Electron capture from hydrogen (n = 3) into O⁷⁺ (n = 17)

An electron in ℝ³ has H = −½Δ − 8/r_A − 1/r_B in atomic units, with A and B fixed R apart. In ξ = (r_A+r_B)/R and η = (r_B−r_A)/R, the level 19xσ of OH⁸⁺ has axial angular momentum m = 0, no node in ξ and 18 nodes in η, and 20yσ has one more in η (the names are those of the united atom). How close do their energies E come for 100 ≤ R ≤ 150?

Bounds are rounded outwards (lower ones down, upper ones up). Percentages and the tables' bounds on the gap come from the printed numbers.

A's n = 17 parabolic state with n₁ = 0, n₂ = 16 has E ≈ −0.1107 − 1/R − 51/R² − 2818/R³, and B's n = 3 state with n₂ = 2 has E ≈ −1/18 − 8/R − 72/R² − 576/R³. To order 1/R these uncertified curves meet at 7/(287/5202) = 127, and with all their terms at 127. Their combinations have 16 + 2 = 18 or 19 nodes in η.

With E = −2p²/R², 2r_Ar_B(H−E) is the sum of X = −∂(ξ²−1)∂ + p²(ξ²−1) − 9Rξ on ξ > 1 and Y = −∂(1−η²)∂ + p²(1−η²) − 7Rη on |η| < 1. Both levels use X's lowest eigenvalue α, with Y's 19th or 20th β. Those never coincide, so 19xσ and 20yσ can't cross. As α + β grows with p and vanishes at a level, the level is above a trial energy exactly when α + β > 0 there. On Laguerre and Legendre series, X and Y are diagonal plus a sum of squares. Dropping the squares beyond a cut gives exact floors under α and β, and zeroing the coefficients beyond it gives ceilings.
At R = 124.7 and p = 31.175, 19xσ has α ≤ −1080.14 and β ≤ 1080.08, so α + β ≤ −0.06, and 20yσ has α ≥ −1080.15 and β ≥ 1080.22, so α + β ≥ 0.07. In Y, 971.9(1−η²) − 872.9η crests at η = −0.45 with the value 1167.9, 87.8 above 19xσ's β ≈ 1080.1, so the electron has to tunnel from B to A.

At 124.7, cuts at N Laguerre and L Legendre terms give:
N | L | 19xσ | 20yσ | apart by at least | time
3 | 39 | [−0.194, −0.124] | [−0.191, −0.117] | overlap | 20 ms
3 | 42 | [−0.156, −0.124] | [−0.140, −0.121] | overlap | 30 ms
4 | 46 | [−0.1262, −0.1249] | [−0.1251, −0.1245] | overlap | 40 ms
4 | 50 | [−0.125037, −0.125015] | [−0.124993, −0.124975] | 0.000022 | 30 ms
4 | 54 | [−0.1250232, −0.1250184] | [−0.1249838, −0.1249791] | 0.0000346 | 40 ms
5 | 54 | [−0.1250187, −0.1250185] | [−0.1249793, −0.1249791] | 0.0000392 | 30 ms

From 100 to 150 the two trade places. The last column has each one's probability (uncertified) of being on B's side of the crest in Y's potential.
R | 19xσ | 20yσ | gap ≤ | on B
100 | [−0.1441, −0.1440] | [−0.1343, −0.1342] | 0.0099 | 0.63, 0.14
124.5 | [−0.125126, −0.125125] | [−0.125039, −0.125038] | 8.8×10⁻⁵ | 0.94, 0.06
124.6 | [−0.125069, −0.125068] | [−0.125013, −0.125012] | 5.7×10⁻⁵ | 0.84, 0.16
124.7 | [−0.12501856, −0.12501855] | [−0.12497919, −0.12497918] | 3.94×10⁻⁵ | 0.49, 0.51
124.8 | [−0.124986, −0.124985] | [−0.124930, −0.124929] | 5.7×10⁻⁵ | 0.14, 0.86
125 | [−0.12494, −0.12493] | [−0.12482, −0.12481] | 0.00013 | 0.02, 0.98
150 | [−0.1211, −0.1210] | [−0.1125, −0.1124] | 0.0087 | <0.01, >0.99

A table says nothing between its rows, but the product RE falls as R grows, by the virial theorem. So on a stretch [x, y] the gap is at least (y × 20yσ's floor at y − x × 19xσ's ceiling at x)/y. For instance,
on [140.1, 150], (140.1×0.1223 − 150×0.1125)/150 ≥ 0.00172;
on [134.1, 140.1], (134.1×0.1232 − 140.1×0.1168)/140.1 ≥ 0.00112;
on [130.5, 134.1], (130.5×0.1238 − 134.1×0.1198)/134.1 ≥ 0.000676;
on [124.701, 124.726], (124.701×0.125018 − 124.726×0.124968)/124.726 ≥ 2.49×10⁻⁵;
on [124.675, 124.701], (124.675×0.125029 − 124.701×0.124979)/124.701 ≥ 2.39×10⁻⁵;
on [124.645, 124.675], (124.645×0.125044 − 124.675×0.124989)/124.675 ≥ 2.49×10⁻⁵;
on [104.1, 113.1], (104.1×0.1404 − 113.1×0.1283)/113.1 ≥ 0.000927;
on [100, 104.1], (100×0.144 − 104.1×0.1322)/104.1 ≥ 0.00612.
29 stretches prove a gap of at least 2.00×10⁻⁵, 48 stretches (3.2 s) prove 3.60×10⁻⁵, and 85 stretches (4.6 s) prove 3.87×10⁻⁵. So the least gap is in [3.87×10⁻⁵, 3.94×10⁻⁵], which fixes it to 1.8%; its top end is 0.071% of hydrogen's n = 3 binding energy.

The slopes of the two series differ by 7/R² + 42/R³ − 6725/R⁴ = 0.000442 at R = 125. With that, Landau–Zener theory (no bound) gives even odds of capture in one passage at the radial speed π(3.94×10⁻⁵)²/(2 ln 2 × 0.000442) = 8.0×10⁻⁶.